The transverse-field Ising model on a ring of 10, at Γ = 1

With Pauli matrices on 10 sites, H = C − Γ Σ Xᵢ and C = Σ J ZᵢZⱼ over 10 bonds:
J = 1 on 1–2, 1–10, 2–3, 3–4, 4–5, 5–6, 6–7, 7–8, 8–9, 9–10
Bound the lowest energy E₀.

Bounds are rounded outwards (lower ones down, upper ones up), and the values g(b) are rounded down before they are summed. Errors come from the printed bounds.

C is least, −10, in 2 configurations, such as {1,3,5,7,9} down. So −10 − 10×1 = −20 ≤ E₀ ≤ −10. Give each site half of its bonds' energy, of size at most ½Σ|J|. Xᵢ anticommutes with that, so E₀ ≥ −10×√(1² + 1²) ≥ −14.143.

No off-diagonal element is positive, so E₀ ≥ min Hψ/ψ over configurations, for any ψ > 0 (Barta). Take ψ = r^(C/2) with r = 0.644. If flipping site i raises C by 2bᵢ, then Hψ/ψ = Σ g(bᵢ) with g(b) = −b/2 − 0.644ᵇ, which is at least −1.415 at b = 2, −1 at 0, −1.412 at −2. The worst configuration at each value of C:
C | configurations | down spins of the worst | Hψ/ψ
−10 | 2 | {1,3,5,7,9} | 10g(2) ≥ −14.15
−6 | 90 | {1,3,5,7} | 7g(2) + 2g(0) + g(−2) ≥ −13.317
−2 | 420 | {1,3,5} | 5g(2) + 2g(0) + 3g(−2) ≥ −13.311
2 | 420 | {1,3} | 3g(2) + 2g(0) + 5g(−2) ≥ −13.305
6 | 90 | {1} | g(2) + 2g(0) + 7g(−2) ≥ −13.299
10 | 2 | {} | 10g(−2) ≥ −14.12
So Barta's bound is E₀ ≥ −14.15.

The eigenvector certifies −12.78491 ≤ E₀ ≤ −12.78490. It has mean X ≈ 0.64, and weight ≈ 0.34 on the 2 minima of C. Optimized Barta and Rayleigh bounds, with sizes counted after symmetry, and errors from that upper end relative to the 2.7849 that it gains below −10:
  log ψ ∝ C (1 parameter): −14.143 (49%) and −12.507 (10%)
  + ZᵢZⱼ at distance 2 (2 parameters): −13.270 (17%) and −12.696 (3.2%)
  + all ZᵢZⱼ (5 parameters): −13.008 (8.0%) and −12.768 (0.61%)
Minimizing ⟨H⟩ subject only to ⟨O†O⟩ ≥ 0 needs no enumeration. It gives −13.117 (12%; 16 moments) with O spanned by 1 and single Paulis, −13.117 (12%; 24 moments) with bond ZZ too and −12.838 (1.9%; 99 moments, 0.1 s) with all bond strings.

The two simple lower bounds at other fields, each retuned:
Γ | anticommutation ≥ | r | Barta ≥ | E₀ ≤
0.25 | −10.31 | 0.351 | −10.31 | −10.15
3 | −31.63 | 0.849 | −31.63 | −30.83
10 | −100.50 | 0.9513 | −100.51 | −100.25